Free energy of the Ising antiferromagnet in a field on the triakis triangular lattice

The infinite triakis triangular lattice has sites A, B and C in each cell (x,y). The bonds are A–B, A–B(−1,0), A–B(0,−1), B–B(1,0), B–B(0,1), B–B(1,−1), B–C, B–C(−1,0), B–C(0,−1) and their translates, where a bare letter means cell 0. Each site has a spin + or −, and δᵢⱼ is 1 for equal spins and 0 otherwise, while uᵢ is 1 for + and 0 for −. The Boltzmann weight has a factor (4/5)^δᵢⱼ for each bond and (3/2)^uᵢ for each site. Up to a shift of the energy's zero, that is H = −ΣJσᵢσⱼ − hΣσᵢ with βJ = −0.112 and βh = 0.203. Z sums these weights on a box of N sites with free boundaries. Bound p = lim (ln Z)/N, which is −βf per site.

Bounds are rounded outwards (lower ones down, upper ones up). Gaps and percentages come from the printed numbers.

Give the states +, − independent probabilities (3/5, 2/5) on A and C; (8/15, 7/15) on B. By Gibbs–Bogoliubov, p is at least any state's entropy plus its mean log weight, here 0.6790 + 1.5156 ln(4/5) + (26/45) ln(3/2), so p ≥ 0.5750.

Order the sites by y, then x, then letter, and write the weight as a product of one factor W per site, which depends on that site and on a few earlier ones, its shield. Summing over the last site turns its W into a number R(shield), and so on backwards, so each site multiplies Z by between min R and max R. Moving a positive factor from some sites in one W to their translates in another leaves p unchanged, and can make R more even. Each site is numbered 0, and its shield 1, 2, … is the first k of its list, but always includes those before the semicolon, with which it interacts.
A: B(−1,0), B(0,−1); B(1,−1), C(−1,0), C(0,−1), B(2,−1), C(1,−1), B(3,−1), B(−2,0), C(2,−1)
B: A, C(−1,0), B(−1,0), B(1,−1), C(0,−1), B(0,−1); B(2,−1), C(1,−1), B(3,−1), B(−2,0)
C: B; B(2,−1), B(1,−1), C(1,−1), B(3,−1), B(−1,0), C(2,−1), C(−1,0), B(4,−1), B(−2,0)

With nothing moved, only the sites that interact with site 0 matter.
A: W = (4/5)^(δ₀₁ + δ₀₂) · (3/2)^u₀, so R(++) = 24/25 + 1 = 49/25, R(+−) = R(−+) = 6/5 + 4/5 = 2, R(−−) = 3/2 + 16/25 = 107/50.
B: W = (4/5)^(δ₀₁ + δ₀₂ + δ₀₃ + δ₀₄ + δ₀₅ + δ₀₆) · (3/2)^u₀. The 64 sums run from R(++++−−) = 0.614 + 0.640 = 1.254 to R(−−−−−−) = 1.500 + 0.262 = 1.762.
C: W = (4/5)^δ₀₁ · (3/2)^u₀, so R(+) = 6/5 + 1 = 11/5, R(−) = 3/2 + 4/5 = 23/10.
Hence, rounding outwards, 49/25 × 1.254 × 11/5 ≤ e^(3p) ≤ 107/50 × 1.763 × 23/10, and 0.562 ≤ p ≤ 0.721.

At k = 1, move factors from 4,5 of B to 0,2 of B; 4,6 of B to 0,3 of B; 1 of A to 0 of B; 2 of A to 0 of B; 3 of B to 0 of B; 5 of B to 0 of C and 1 of C to 0 of B.
A: W = (4/5)^(δ₀₁ + δ₀₂) · (3/2)^u₀ · (22/21)^(u₁ + u₂), so R(++) = 3872/3675 + 484/441 = 484/225, R(+−) = R(−+) = 44/35 + 88/105 = 44/21, R(−−) = 3/2 + 16/25 = 107/50.
B: W = (4/5)^(δ₀₁ + δ₀₂ + δ₀₃ + δ₀₄ + δ₀₅ + δ₀₆) · (3/2)^u₀ · (17/16)^(δ₀₂ − δ₄₅) · (20/19)^(δ₀₃ − δ₄₆) · (21/22)^(2u₀) · (22/23)^(u₀ − u₃) · (18/17)^u₅ · (24/25)^u₀. The 64 sums run from R(++−−−−) = 0.763 + 0.386 = 1.149 to R(+++−++) = 0.509 + 0.886 = 1.395.
C: W = (4/5)^δ₀₁ · (3/2)^u₀ · (17/18)^u₀ · (25/24)^u₁, so R(+) = 85/72 + 25/24 = 20/9, R(−) = 17/12 + 4/5 = 133/60.
Hence, rounding outwards, 44/21 × 1.148 × 133/60 ≤ e^(3p) ≤ 484/225 × 1.395 × 20/9, and 0.557 ≤ p ≤ 0.633.

Next, arbitrary moved factors are optimized for each side separately, the lower one by a local search. The upper bound is then the Markov entropy decomposition, which replaces the entropy per site by that of a site given its shield. Gaps are relative to Δ = p − 0.5612, the gain over uniformly random states, which is 0.0294 at the midpoint of the best bounds.
k | shield states | p ≥ | p ≤ | gap/Δ | time
1 | 70 | 0.582 | 0.602 | 68% | 0.2 s
2 | 72 | 0.582 | 0.602 | 68% | 0.2 s
3 | 80 | 0.583 | 0.602 | 65% | 0.2 s
4 | 96 | 0.585 | 0.597 | 41% | 0.3 s
6 | 192 | 0.5879 | 0.5933 | 18% | 0.3 s
8 | 768 | 0.59018 | 0.59105 | 3.0% | 1 s
10 | 3,072 | 0.59020 | 0.59098 | 2.7% | 28 s

Adding C(−1,0) for A and C(1,−1) for C at k = 4 divides the gap by 1.6, while adding B(2,−1) for C at k = 2 doesn't change it to the digits shown. The Bethe approximation, 0.5935, lies 8.6% of Δ above the best upper bound. At k = 6, the upper bound is 0.721 with nothing moved, 0.6506 with one-site factors, 0.5935 with pairs, 0.5934 with triples and 0.5933 with four-site factors, as with all factors.

The local distribution that attains the k = 10 upper bound has, uncertified, ⟨δᵢⱼ⟩ = 0.460 and ⟨uᵢ⟩ = 0.567, against 0.505 and 0.578 in the product state. With the weight (3/2)^(uᵢ) changed to w^(uᵢ), the bounds on p are these.
w | product state ≥ | k = 6 ≥ | k = 6 ≤
8/7 | 0.426 | 0.4397 | 0.4451
5/4 | 0.474 | 0.4872 | 0.4926
4/3 | 0.509 | 0.5222 | 0.5276
3/2 | 0.575 | 0.5879 | 0.5933
5/3 | 0.635 | 0.6486 | 0.6540
2 | 0.745 | 0.7578 | 0.7632
3 | 1.008 | 1.0188 | 1.0245